An off-centre donor in a parabolic well

The confinement has ω_z = 0.25. In effective atomic units and without spin, H = ½p² + 0.03125(z − 1)² − 1/r. Enclose E, the lowest level with L_z = m = 0, in the 3D continuum.

Bounds, including intermediate ones, are rounded outwards (lower ones down, upper ones up). Gaps and percentages come from the printed numbers.

Expanded, H = H₀ − 1/r with H₀ = ½p² + 0.03125z² − 0.0625z + 0.03125. Its spectrum in the sector starts at E₀ = 0.5·0.25 = 0.125.

Dropping the harmonic terms leaves the Coulomb level n = 1, so E ≥ −1/2. Giving 0.49p² to the attraction puts its level n = 1 at −0.5/0.98. Then H₀ − 0.49p² starts at 0.125·√0.02 ≥ 0.0176. Together, E ≥ −0.4927. From above, the trial function e^(−λr) with nℓ = 1s has ⟨H⟩ = 0.5λ² − λ + 0.03125 + 0.03125/λ², and λ = 1.1 gives E ≤ −0.4379.

To prove E ≥ ε, show that H − ε has no negative eigenvalue. For a share t of the kinetic energy, write H − ε = [t(p² + λ²)/2 − 1/r] + W. The bracket is diagonal in the Sturmians, which are Coulomb functions with the common exponent λ and ⟨1/r⟩ = 1. Its entries are tλn − 1, with n = radial nodes + ℓ + 1, so only the first few are negative. If W ≥ 0, then W ≥ WP(PWP)⁻¹PW for any projector P (Aronszajn), and with P on a few Sturmians that leaves a finite matrix. For one function φ, with w = ⟨s, Wφ⟩ on each Sturmian s, the determinant changes sign, so that one negative eigenvalue is lifted, if ⟨φ, Wφ⟩ + Σw²/(tλn − 1) < 0. Sturmians left out of a table have w = 0.

Take t = 0.82, λ = 1.1 and ε = −0.4498. Then H₀ − 0.41p² starts at 0.125·√0.18 ≥ 0.053033. That is at least ε + tλ²/2 = 0.0463, so W ≥ 0. For the single Sturmian φ with nℓ = 1s,
  Wφ = [0.198/r − 0.12395 + 0.03125z² − 0.0625z]φ.
The table has each operator's element between s and φ at λ = 1. By scaling, w is their sum with the weights −0.12395/1.1 ≈ −0.112682, 0.03125/1.1³ ≈ 0.0234786 and −0.0625/1.1² ≈ −0.0516529, plus 0.198 for s = φ.
s (nℓ) | overlap | z² | z | w | tλn − 1 | w²/(tλn − 1)
1s | 1 | 1 | 0 | 0.10880 | −0.098 | −0.12079
2s | −√2/2 | −3√2/2 | 0 | 0.029873 | 0.804 | 0.0011099
2p | 0 | 0 | √2 | −0.073048 | 0.804 | 0.0066368
3s | 0 | √3 | 0 | 0.040666 | 1.706 | 9.69e-4
3p | 0 | 0 | −√2/2 | 0.036524 | 1.706 | 7.82e-4
3d | 0 | √6 | 0 | 0.057511 | 1.706 | 0.0019388
4s | 0 | −1/2 | 0 | −0.011739 | 2.608 | 5.28e-5
4d | 0 | −1 | 0 | −0.023479 | 2.608 | 2.11e-4
The last column and ⟨φ, Wφ⟩ = 0.10880 add up to −2.9e-4 < 0. That lifts the bracket's only negative entry, so E ≥ −0.4498.

A mixture φ = Σ c·s does better, at t = 0.95, λ = 1 and ε = −0.448. Then H₀ − 0.475p² starts at 0.125·√0.05 ≥ 0.027950. That covers ε + tλ²/2 = 0.027. With ⟨X⟩ for ⟨s, Xφ⟩ at λ = 1,
  w = ⟨s, Wφ⟩ = 0.05·n·c − 0.02075⟨1⟩ + 0.03125⟨z²⟩ − 0.0625⟨z⟩.
s (nℓ) | c | ⟨1⟩ | ⟨z²⟩ | ⟨z⟩ | w | tλn − 1 | w²/(tλn − 1)
1s | 8 | 7.293 | 5.879 | 0 | 0.4324 | −0.05 | −3.739
2s | 1 | −3.657 | −9.971 | 0 | −0.1357 | 0.9 | 0.020
2p | 0 | 0 | 0 | 8.314 | −0.5196 | 0.9 | 0.3000
3s | 0 | −1.225 | 4.058 | 0 | 0.1522 | 1.85 | 0.013
3p | 0 | 0 | 0 | −1.657 | 0.1036 | 1.85 | 0.0058
3d | 0 | 0 | 10.936 | 0 | 0.3418 | 1.85 | 0.06315
4s | 0 | 0 | 2.364 | 0 | 0.07388 | 2.8 | 0.0019
4p | 0 | 0 | 0 | −1.5811 | 0.09882 | 2.8 | 0.0035
4d | 0 | 0 | 0.4853 | 0 | 0.01517 | 2.8 | 8.2e-5
5s | 0 | 0 | −1.581 | 0 | −0.04941 | 3.75 | 6.5e-4
5d | 0 | 0 | −2.6458 | 0 | −0.08268 | 3.75 | 0.0018
Here Σ cw = 3.324 and the last column sums to −3.329. Their total is negative, so E ≥ −0.448.

Now P takes all Sturmians with n ≤ N. The upper bound is Rayleigh–Ritz's in the same shells, with its own λ, and both are checked in interval arithmetic.
N | functions | λ | t | lower | upper | gap/binding | seconds, given λ
1 | 1 | 1.1 | 0.82 | −0.4496 | −0.4379 | 0.020 | 0.03
2 | 3 | 1 | 0.95 | −0.44714 | −0.4453 | 0.0032 | 0.03
3 | 6 | 1.1 | 0.82 | −0.44691 | −0.44648 | 7.5e-4 | 0.02
5 | 15 | 1.1 | 0.82 | −0.4467825 | −0.446765 | 3.1e-5 | 0.03
7 | 28 | 1.1 | 0.82 | −0.44677571 | −0.44677518 | 9.3e-7 | 0.03
The binding energy obeys 0.57177518 ≤ E₀ − E ≤ 0.57177571, and relative gaps use its lower end. The earlier lower bounds fall short of the best upper one by 9.3% (free atom), 8.0% (shared kinetic energy), 0.53% (one-function projection) and 0.21% (mixture).

Perturbation theory from −1/2 adds 0.0625 at first order, and −0.003499 (ℓ = 0), −9/1024 (ℓ = 1) and −5/1536 (ℓ = 2) at second order. Its total, −0.45304, is below the best lower bound by 1.1% of the binding energy.

Keeping only the lowest angular momenta, at N = 5 and the same λ, with t searched afresh:
max ℓ | its weight in ψ at N = 7 (uncertified) | lower | upper
0 | 0.98973 | −0.4479 | −0.4400
1 | 0.00880 | −0.44699 | −0.4456
2 | 0.00136 | −0.446800 | −0.44665
3 | 1.1e-4 | −0.4467838 | −0.446759

The best Ritz function's moments (uncertified), with the first trial's in brackets, are ⟨1/r⟩ ≈ 1.03 (1.10), ⟨x² + y²⟩ ≈ 1.90 (1.65), ⟨z²⟩ ≈ 0.839 (0.826) and ⟨z⟩ ≈ 0.167 (0).

Other levels, bounded the same way:
sector | level | lower | upper | level − E ≥ | ≤
m = 1 | 1 | −0.03793 | −0.03791 | 0.40884 | 0.40887
m = 2 | 1 | 0.05174 | 0.05176 | 0.49851 | 0.49854

The sector's lowest level of H + gz is concave in g, and its slope is the mean ⟨z⟩. So the chords between lower bounds at ±g and E ≤ −0.44677518 enclose that mean.
g | lower at g | lower at −g | mean ≥ | ≤
0.02 | −0.44399248 | −0.45070700 | 0.139 | 0.197
0.002 | −0.44644699 | −0.44711587 | 0.1640 | 0.1704
0.0002 | −0.44674232 | −0.44680921 | 0.1643 | 0.1702